SU(2) electrons at fillings 1/3, 2/3 and 5/3 of the n = 2 Landau level, above a metal gate

Electrons with two degenerate flavours on the infinite plane are confined to the n = 2 Landau level, with ν particles per flux quantum. Lengths are in magnetic lengths ℓ, and energies in e²/ℓ. A metal plane at distance 1.5 gives each charge an opposite image. The pair potential is v(r) = 1/r − 1/√(r² + 9), with transform v̂(k) = 2π(1 − exp(−3k))/k. The level's form factor is F = 1 − x + (1/8)x², with x = k². We bound ε, the least interaction energy per particle less the uniform mean field, over all flavour states, in this projected model.

Bounds are rounded outwards: lower ones and their terms down, and upper ones (the trial states' energies) up. Gaps and percentages come from the printed numbers.

The guiding centres Rⱼ have a structure factor s = ⟨|Σⱼ exp(ik·Rⱼ)|²⟩/N ≥ 0, averaged over angles and without the mean density's peak. Write x = k² and [f] = ∫s f exp(−x/2) dx. A particle has on average aₘ = 2ν − 2(−1)ᵐ + [Lₘ] ≥ 0 partners of relative angular momentum m, with Laguerre's Lₘ(x). Swapping a pair's flavours gives −(−1)ᵐ, so the SU(2) generators' structure factor, also nonnegative, has moments [Lₘ]′ = 3 − (3/2)aₘ for even m and −3 + (1/2)aₘ for odd m. Pairs of holes can't be negative in number either, so aₘ ≥ 12 − 12/ν for odd m and 4 − 4/ν for even m. With U = (1 − x + (1/8)x²)² v̂/(4π), ε = ε₀ + [U]/2, where ε₀ = −½∫U exp(−x/2) dx = −0.2795768, rounded down. Since s ≥ 0, any W ≤ U has [W] ≤ [U], and any Y ≥ 0 has [Y] ≥ 0. A certificate is a W whose moment the constraints bound from below. Interval arithmetic proves each inequality for all x > 0.

ν = 1/3.
W = 0.07545L₀ + 0.0435L₂ + 0.0135L₃ + 0.0612L₄ + 0.0097L₅ = 0.20335 − 0.4208x + 0.5482x²/2 − 0.3553x³/6 + 0.1097x⁴/24 − 0.0097x⁵/120 ≤ U
Y = 0.0001L₀ ≥ 0

x | 0.5 | 1.2 | 2.4 | 4 | 6.2 | 9.6 | 14.3
U | 0.1756 | 0.0002 | 0.1478 | 0.2494 | 0.0313 | 1.376 | 19.88
W | 0.0544 | 0.00004 | 0.0988 | 0.2032 | 0.0313 | 1.265 | 19.87
Y | 0.0001 | 0.0001 | 0.0001 | 0.0001 | 0.0001 | 0.0001 | 0.0001

So [W] − [Y]′ = 0.3136 − 0.4067ν + 0.0756a₀ + 0.0435a₂ + 0.0135a₃ + 0.0612a₄ + 0.0097a₅, and ε ≥ −0.27958 + 0.08901 = −0.19057.

ν = 2/3.
W = 0.0515L₀ + 0.03335L₂ + 0.0505L₄ + 0.0047L₅ = 0.14005 − 0.2922x + 0.38335x²/2 − 0.249x³/6 + 0.074x⁴/24 − 0.0047x⁵/120 ≤ U
Y = 0.0002L₀ + 0.0001L₂ = 0.0003 − 0.0002x + 0.0001x²/2 ≥ 0

x | 0.5 | 1.2 | 2.5 | 4 | 7.4 | 9.5 | 15 | 20.3
U | 0.1756 | 0.0002 | 0.1619 | 0.2494 | 0.0364 | 1.255 | 25.76 | 115
W | 0.0369 | 6×10⁻⁶ | 0.0757 | 0.1313 | 0.0338 | 1.165 | 25.17 | 115
Y | 0.0002 | 0.0001 | 0.0001 | 0.0003 | 0.0016 | 0.0029 | 0.0086 | 0.0168

So [W] − [Y]′ = 0.2604 − 0.2801ν + 0.0518a₀ + 0.0335a₂ + 0.0505a₄ + 0.0047a₅, and ε ≥ −0.27958 + 0.03683 = −0.24275.

ν = 5/3. Use the first certificate again.

So [W] − [Y]′ ≥ 0.03560 + 0.0756(a₀ − 8/5) + 0.0435(a₂ − 8/5) + 0.0135(a₃ − 24/5) + 0.0612(a₄ − 8/5) + 0.0097(a₅ − 24/5), and ε ≥ −0.27958 + 0.01780 = −0.26178.

Upper bounds come from Hartree–Fock states with full flavours and one partly filled. Uniform occupation f of a flavour gives its particles fε₀.

State | ν = 1/3 | ν = 2/3 | ν = 5/3
uniform occupation | −0.0931 | −0.1863 | −0.2422
stripes | −0.1565 (period 6.1) | −0.2180 (period 6.1) | −0.2549 (period 6.1)
triangular Wigner crystal | −0.1384 | −0.2090 (of holes) | −0.2513 (of holes)
triangular crystal of 2-particle bubbles | −0.1627 | −0.2211 (of holes) | −0.2562 (of holes)
triangular crystal of 3-particle bubbles | −0.1572 | −0.2184 (of holes) | −0.2551 (of holes)
triangular crystal of 4-particle bubbles | −0.1361 | −0.2078 (of holes) | −0.2508 (of holes)

Optimized lower bounds follow, first from the pair constraints up to a given m, and last with one group of them left out.

Constraints | ν = 1/3 | ν = 2/3 | ν = 5/3 | Time
s ≥ 0 alone | −0.2796 | −0.2796 | −0.2796 | –
m ≤ 1 | −0.2796 | −0.2796 | −0.2796 | 0.09 s
m ≤ 3 | −0.2796 | −0.2796 | −0.2796 | 0.1 s
m ≤ 5 | −0.1904 | −0.2420 | −0.2618 | 0.1 s
m ≤ 7 | −0.1877 | −0.2420 | −0.2612 | 0.1 s
m ≤ 11 | −0.1877 | −0.2420 | −0.2612 | 0.2 s
m ≤ 15 | −0.1876 | −0.2420 | −0.2612 | 0.2 s
m ≤ 19 | −0.1876 | −0.2419 | −0.2612 | 0.3 s
m ≤ 19 without aₘ ≥ 0 | −0.2796 | −0.2796 | −0.2612 | –
m ≤ 19 without the flavour channel | −0.1876 | −0.2420 | −0.2612 | –
m ≤ 19 without hole pairs | – | – | −0.2796 | –

With gaps relative to the best trial energy:
At ν = 1/3, −0.1876 ≤ ε ≤ −0.1627 (15%); at maximal polarization, the pair constraints of the one partly filled flavour give ε ≥ −0.1869.
At ν = 2/3, −0.2419 ≤ ε ≤ −0.2211 (9.4%); at maximal polarization, the pair constraints of the one partly filled flavour give ε ≥ −0.2333.
At ν = 5/3, −0.2612 ≤ ε ≤ −0.2562 (2.0%); at maximal polarization, the pair constraints of the one partly filled flavour give ε ≥ −0.2611.

The first amplitudes at the relaxations' optima are uncertified, and 0 means under 0.0005.

m | 0 | 1 | 2 | 3 | 4 | 5 | 6 | 7
pseudopotential Vₘ | 0.271 | 0.140 | 0.166 | 0.119 | 0.151 | 0.0824 | 0.0578 | 0.0438
ν = 1/3: aₘ with pair constraints | 0 | 1.22 | 0 | 0 | 0 | 0 | 0 | 0
in the best trial state | 0 | 1.04 | 0 | 0.38 | 0 | 1.08 | 0 | 1.63
ν = 2/3: aₘ with pair constraints | 0 | 2.76 | 0 | 1.89 | 0 | 0 | 4.08 | 1.30
in the best trial state | 0 | 2.52 | 0 | 2.19 | 0 | 2.54 | 0 | 2.81
ν = 5/3: aₘ with pair constraints | 1.60 | 5.04 | 1.60 | 4.80 | 1.60 | 4.80 | 1.60 | 4.80